Is Seidl's plan optimal for three electrons with a softened Coulomb repulsion?

On a continuous line, the unit cells from x = 0 to 9 have constant densities ρ = A 0.1, B 0.1, C 0.2, D 0.3, E 0.3, F 0.5, G 0.7, H 0.5, J 0.3. Pairs at distance d repel with w = 1/√(d² + 6.25). V is the least mean repulsion of any plan, a joint distribution of the 3 positions with density ρ.

Bounds on V are rounded outwards (lower ones down, upper ones up), and percentages come from the printed numbers. Numbers after “at least” are rounded down, and those after “within” up, as is the constant κ.

With ∫xρ = 16.7 and ∫x²ρ = 106.00, the mean d² of a pair is at most (106.00 − 278.89/3) ≈ 13.0, which would need a fixed centre of mass. As w is falling and convex in d², V ≥ 0.683.

The running totals of ρ are 0.1, 0.2, 0.4, 0.7, 1, 1.5, 2.2, 2.7, 3. Seidl's plan puts particles where they reach t, t + 1 and t + 2, for t uniform in (0, 1), moving linearly through
t | positions | repulsion, at the unrounded positions
0 | 0, 5, 6.71 | 0.648
0.1 | 1, 5.2, 6.86 | 0.695
0.2 | 2, 5.4, 7 | 0.753
0.4 | 3, 5.8, 7.4 | 0.801
0.5 | 3.33, 6, 7.6 | 0.813
0.7 | 4, 6.29, 8 | 0.837
1 | 5, 6.71, 9 | 0.837
Integrating over t gives V ≤ 0.7912789. The plan would be optimal if w were convex in d, but w is concave below d ≈ 1.77. The tangent at d = 3.19 stays under w down to 0, and using it on that stretch makes w convex and gives V ≥ 0.7757588. The two differ because neighbours come within 1.60.

A plan on cell centres becomes a continuous one, with the same distances, when all particles slide together across their cells. This one gives V ≤ 0.7970:
probability | cells | d | repulsion, rounded
0.1 | AFH | 5, 7, 2 | 0.1789 + 0.1345 + 0.3123 = 0.6257
0.1 | BFH | 4, 6, 2 | 0.2120 + 0.1538 + 0.3123 = 0.6781
0.2 | CFH | 3, 5, 2 | 0.2561 + 0.1789 + 0.3123 = 0.7473
0.1 | DFH | 2, 4, 2 | 0.3123 + 0.2120 + 0.3123 = 0.8366
0.2 | DGG | 3, 3, 0 | 0.2561 + 0.2561 + 0.4000 = 0.9122
0.3 | EGJ | 2, 4, 2 | 0.3123 + 0.2120 + 0.3123 = 0.8366

For a lower bound, take any plan and round each coordinate up or down at random, independently and without bias, to a mesh of spacing h. That adds a variance of h²/6 on average, so if w″ ≤ κ the repulsion rises by at most κh²/6 for each pair, or κh²/2 in all. Here w″ peaks at d² = 9.375, and κ = 0.013 suffices. Whatever the plan, each cell's weight goes equally to its ends, giving node occupations m. So for any potential u on the nodes, the rounded plan costs at least the mesh bound, Σmu + min(repulsion − Σu), minimized over all their configurations. For h = 1, with an optimal u rounded:
x = 0, 1, 2, 3, 4, 5, 6, 7, 8, 9: m = 0.05, 0.1, 0.15, 0.25, 0.3, 0.4, 0.6, 0.6, 0.4, 0.15; u = 0, 0.0524, 0.1198, 0.1889, 0.2783, 0.3705, 0.3872, 0.3785, 0.2945, 0.2051
Rounded down, Σmu is 0.91011 and the minimum is −0.12336, with particles at 5, 5 and 8.

Finer meshes, with upper bounds from sliding plans across cells of side h (the best of which stands for V in gap/V), give
h | nodes | mesh bound | κh²/2, rounded up | V ≥ | V ≤ | gap/V | time
1 | 10 | 0.7867 | 0.0065 | 0.7802 | 0.7970 | 2.1% | 0.01 s
1/2 | 19 | 0.7893 | 0.0017 | 0.7876 | 0.7916 | 0.51% | <0.01 s
1/4 | 37 | 0.78975 | 0.00041 | 0.78934 | 0.79050 | 0.15% | 0.02 s
1/8 | 73 | 0.789969 | 0.000102 | 0.789867 | 0.790139 | 0.034% | 0.07 s
1/16 | 145 | 0.789999 | 0.000026 | 0.789973 | 0.790056 | 0.011% | 0.3 s
1/32 | 289 | 0.7900164 | 0.0000064 | 0.7900100 | 0.7900267 | 0.0021% | 2 s

In the finest mesh plan, particles can coincide, and the centre of mass has variance 0.54, against 0.66 in Seidl's. A particle's mean distance to its nearest neighbour, by its cell, is (uncertified)
cell | A | B | C | D | E | F | G | H | J
Seidl's plan | 4.60 | 3.80 | 3.10 | 2.56 | 2.00 | 1.62 | 1.74 | 1.62 | 2.00
mesh plan | 4.66 | 3.86 | 3.16 | 2.78 | 1.71 | 1.72 | 1.21 | 1.82 | 2.29

The best of these bounds are 0.7900100 ≤ V ≤ 0.7900267, so Seidl's plan is too high by at least 0.15%. Changing the range in w = 1/√(d² + s), and taking the better of the mesh h = 1/16 and the bounds from Seidl's plan:
s | V ≥ | V ≤ | Seidl's plan | which is
1 | 1.0706 | 1.0707 | 1.0707 | optimal, as the tangent at d = 1.28 leaves w unchanged at all its distances
2.25 | 0.97215 | 0.97228 | 0.97228 | within 0.014%, but not proved optimal
16 | 0.59375 | 0.59379 | 0.59882 | too high by at least 0.84%
56.25 | 0.36545 | 0.36547 | 0.36804 | too high by at least 0.70%